Sharing out the kinetic energy in LiHeH₂⁶⁺ as a square

Nuclei 1–4, of charges 1, 1, 2, 3, are fixed in order around a square of side 1 about the origin of the xy plane, with 1 on the x axis. An electron in ℝ³, at distances r₁, …, r₄ from them, has H = −½Δ − 1/r₁ − 1/r₂ − 2/r₃ − 3/r₄ in atomic units. How well do fragments of fewer than 4 nuclei bound its ground energy E from below?

Bounds are rounded outwards (lower ones down, upper ones up). Gaps, and the percentages of them closed, come from the printed bounds.

The point group is Cs, and no two sites are equivalent. The distances are
site | to 1 | to 2 | to 3 | to 4
1 | 0 | 1 | 1.41 | 1
2 | 1 | 0 | 1 | 1.41
3 | 1.41 | 1 | 0 | 1
4 | 1 | 1.41 | 1 | 0

If H is an average of Hamiltonians with charges on fewer sites, E is at least the average of their ground energies, since H's ground state is a trial state for each of these fragments. Single atoms do best with charge 7 each and the weights 1/7, 1/7, 2/7 and 3/7, which gives E ≥ −24.5. For more sites, a search with linear programs picks weights, and charges in steps of 0.5. Pairs are certified in spheroidal coordinates, larger fragments by Birman–Schwinger.

With nearest-neighbour pairs:
−½Δ − 3/r₁ − 4/r₄ (sites 1 apart) ≥ −11.16, weight 1/3
−½Δ − 4/r₂ − 3/r₃ (sites 1 apart) ≥ −11.16, weight 1/4
−½Δ − 3/r₃ − 4/r₄ (sites 1 apart) ≥ −11.16, weight 5/12
The charges add up: (1/3)(3) = 1 on {1}; (1/4)(4) = 1 on {2}; (1/4)(3) + (5/12)(3) = 2 on {3}; (1/3)(4) + (5/12)(4) = 3 on {4}. So E ≥ −(1/3)(11.16) − (1/4)(11.16) − (5/12)(11.16) ≥ −11.16.

With all pairs:
−½Δ − 3.5/r₁ − 3.5/r₃ (sites 1.41 apart) ≥ −8.91, weight 1/7
−½Δ − 3.5/r₁ − 3.5/r₄ (sites 1 apart) ≥ −10.38, weight 1/7
−½Δ − 3.5/r₂ − 3.5/r₄ (sites 1.41 apart) ≥ −8.91, weight 2/7
−½Δ − 3.5/r₃ − 3.5/r₄ (sites 1 apart) ≥ −10.38, weight 3/7
The charges add up: (1/7)(3.5) + (1/7)(3.5) = 1 on {1}; (2/7)(3.5) = 1 on {2}; (1/7)(3.5) + (3/7)(3.5) = 2 on {3}; (1/7)(3.5) + (2/7)(3.5) + (3/7)(3.5) = 3 on {4}. So E ≥ −(1/7)(8.91) − (1/7)(10.38) − (2/7)(8.91) − (3/7)(10.38) ≥ −9.75.

With triples:
−½Δ − 2/r₁ − 2.5/r₃ − 3/r₄ (sites 1.41, 1, 1 apart) ≥ −9.33, weight 1/2
−½Δ − 2/r₂ − 1.5/r₃ − 3/r₄ (sites 1, 1.41, 1 apart) ≥ −7.64, weight 1/2
The charges add up: (1/2)(2) = 1 on {1}; (1/2)(2) = 1 on {2}; (1/2)(2.5) + (1/2)(1.5) = 2 on {3}; (1/2)(3) + (1/2)(3) = 3 on {4}. So E ≥ −(1/2)(9.33) − (1/2)(7.64) ≥ −8.49.

All 4 nuclei together, with 11 Sturmian shells each, give −8.449 ≤ E ≤ −8.404 in 2.2 s. Gaps are measured from −8.404.
fragments | site sets tried | lower | gap/(−E) | previous gap closed | added time
atoms | 4 | −24.5 | 192% | – | –
nearest-neighbour pairs | 4 | −11.16 | 33% | 83% | 0.4 s
all pairs | 6 | −9.75 | 16% | 51% | 0.2 s
triples | 4 | −8.49 | 1.0% | 94% | 6.8 s
About 19% of the last gap is slack in the fragments' own floors, judging by uncertified energies.

By weight, the chosen pairs are 1.18 apart, against 1.14 over all 6 pairs. Searching again without one pair takes −9.75 to −13.93 for {3,4}, −11.16 for {2,4}, −10.52 for {1,4} and −10.17 for {1,3}. The pair bound lets each fragment choose its own state, with these uncertified moments:
state | ⟨−½Δ⟩ | ⟨1/r⟩ at 1 | ⟨1/r⟩ at 2 | ⟨1/r⟩ at 3 | ⟨1/r⟩ at 4
{1,3}, charges 3.5, 3.5 | 5.40 | 2.04 | – | 2.04 | –
{1,4}, charges 3.5, 3.5 | 5.50 | 2.27 | – | – | 2.27
{2,4}, charges 3.5, 3.5 | 5.40 | – | 2.04 | – | 2.04
{3,4}, charges 3.5, 3.5 | 5.50 | – | – | 2.27 | 2.27
all 4 | 4.2 | 1.04 | 0.812 | 1.25 | 2.76
On average they pay 5.46 of kinetic energy for 15.2 of attraction, where the real state pays 4.2 for 12.6.

The nuclei repel by at least 15.53, so the −11.16 from nearest-neighbour pairs, unlike the atoms' bound, puts this geometry above −4.5, the energy of Li²⁺ and 3 distant bare nuclei.